Which solvable potential comes closest to a power-law potential?

In the continuum in three dimensions, H = −∇² + V(r) (ħ = 1, mass ½), with V(r) = r^(5/2). With n radial nodes, bound the levels (n = 0, ℓ = 0), (n = 1, ℓ = 0), (n = 0, ℓ = 2) and (n = 1, ℓ = 1) by pointwise comparison with solvable potentials. Errors, in brackets, are relative to the kinetic energy.

Bounds are rounded outwards (lower ones down, upper ones up). Errors and the gap come from the printed numbers.

Let U be V plus the centrifugal term. If U − W ≥ c everywhere, min–max puts each level above c plus W's level, and U − W ≤ c puts it below. Each c is proved in interval arithmetic, for rounded parameters. Only some of the forms tried are listed. On each side the last is the best, leaving aside any that barely improves on a simpler one. Errors are measured from the middle of the node count's interval.

For n = 0, ℓ = 0, U = r^(5/2), and a validated node count gives 3.242 < E < 3.243, with a kinetic energy near 1.80.
- The Coulomb form, W = s(s − 1)/r² − b/r, has the level −b²/(2n + 2s)². With s = 1 and b = 2.08: W = −2.08/r and U − W ≥ 3.069, tightest at r ≈ 0.95. Adding −(2.08/2)² ≈ −1.082 gives E ≥ 1.98 (70%).
- The oscillator form, W = s(s − 1)/r² + b²r², has the level b(4n + 2s + 1). With s = 1 and b = 1.16: W = 1.3456r² and U − W ≥ −0.362, tightest at r ≈ 1.2. Adding 1.16·3 ≈ 3.480 gives E ≥ 3.11 (7.4%).
- From below, the search found no gain from moving s away from 1 in the Coulomb and oscillator forms.
- The trigonometric Rosen–Morse form, W = s(s − 1)α²/sin²(αr) − bα cot(αr), has the level −b²/(2n + 2s)² + α²(n + s)² inside a wall at π/α. With α = 1.3, s = 1.36 and b = 1.74: W = 0.827424/sin²(1.3r) − 2.262 cot(1.3r) and U − W ≤ 0.905, tightest at r ≈ 0.55 and 1.5. Adding 1.768² − (1.74/2.72)² ≈ 2.717 gives E ≤ 3.63 (22%).
The gap is 29%. This is how far the two best curves lie from U:
r | 0.28 | 0.59 | 1 | 1.5 | 2
probability inside r | 2% | 15% | 50% | 86% | 98%
oscillator, below | 0.298 | 0.161 | 0.016 | 0.090 | 0.636
trigonometric Rosen–Morse, above | 1.454 | 0.009 | 0.168 | 0.010 | 2.122

For n = 1, ℓ = 0, U = r^(5/2), and a validated node count gives 8.313 < E < 8.314, with a kinetic energy near 4.62.
- Oscillator, with s = 1 and b = 1.27: W = 1.6129r² and U − W ≥ −0.895, tightest at r ≈ 1.7. Adding 1.27·7 ≈ 8.890 gives E ≥ 7.99 (7.0%).
- Trigonometric Rosen–Morse, with α = 1, s = 1.65 and b = 3.91: W = 1.0725/sin²(r) − 3.91 cot(r) and U − W ≤ 2.695, tightest at r ≈ 0.53 and 2.2. Adding 2.65² − (3.91/5.3)² ≈ 6.478 gives E ≤ 9.18 (19%).

For n = 0, ℓ = 2, U = r^(5/2) + 6/r², and a validated node count gives 8.141 < E < 8.142, with a kinetic energy near 4.52.
- Oscillator, with s = 3 and b = 1.27: W = 6/r² + 1.6129r² and U − W ≥ −0.895, tightest at r ≈ 1.7. Adding 1.27·7 ≈ 8.890 gives E ≥ 7.99 (3.4%).
- Trigonometric Rosen–Morse, with α = 0.8, s = 3.78 and b = 8.06: W = 6.725376/sin²(0.8r) − 6.448 cot(0.8r) and U − W ≤ 0.241, tightest at r ≈ 1.1 and 2.1. Adding 3.024² − (8.06/7.56)² ≈ 8.008 gives E ≤ 8.25 (2.4%).

For n = 1, ℓ = 1, U = r^(5/2) + 2/r², and a validated node count gives 10.937 < E < 10.938, with a kinetic energy near 6.08.
- Oscillator, with s = 2 and b = 1.3: W = 2/r² + 1.69r² and U − W ≥ −1.13, tightest at r ≈ 1.8. Adding 1.3·9 ≈ 11.700 gives E ≥ 10.57 (6.0%).
- Trigonometric Rosen–Morse, with α = 0.86, s = 2.67 and b = 6.32: W = 3.29780244/sin²(0.86r) − 5.4352 cot(0.86r) and U − W ≤ 2.146, tightest at r ≈ 0.75 and 2.3. Adding 3.1562² − (6.32/7.34)² ≈ 9.220 gives E ≤ 11.37 (7.1%).

By these comparisons, the step from (n = 0, ℓ = 2) up to (n = 1, ℓ = 0) is between −0.3 and 1.2, which leaves their order open.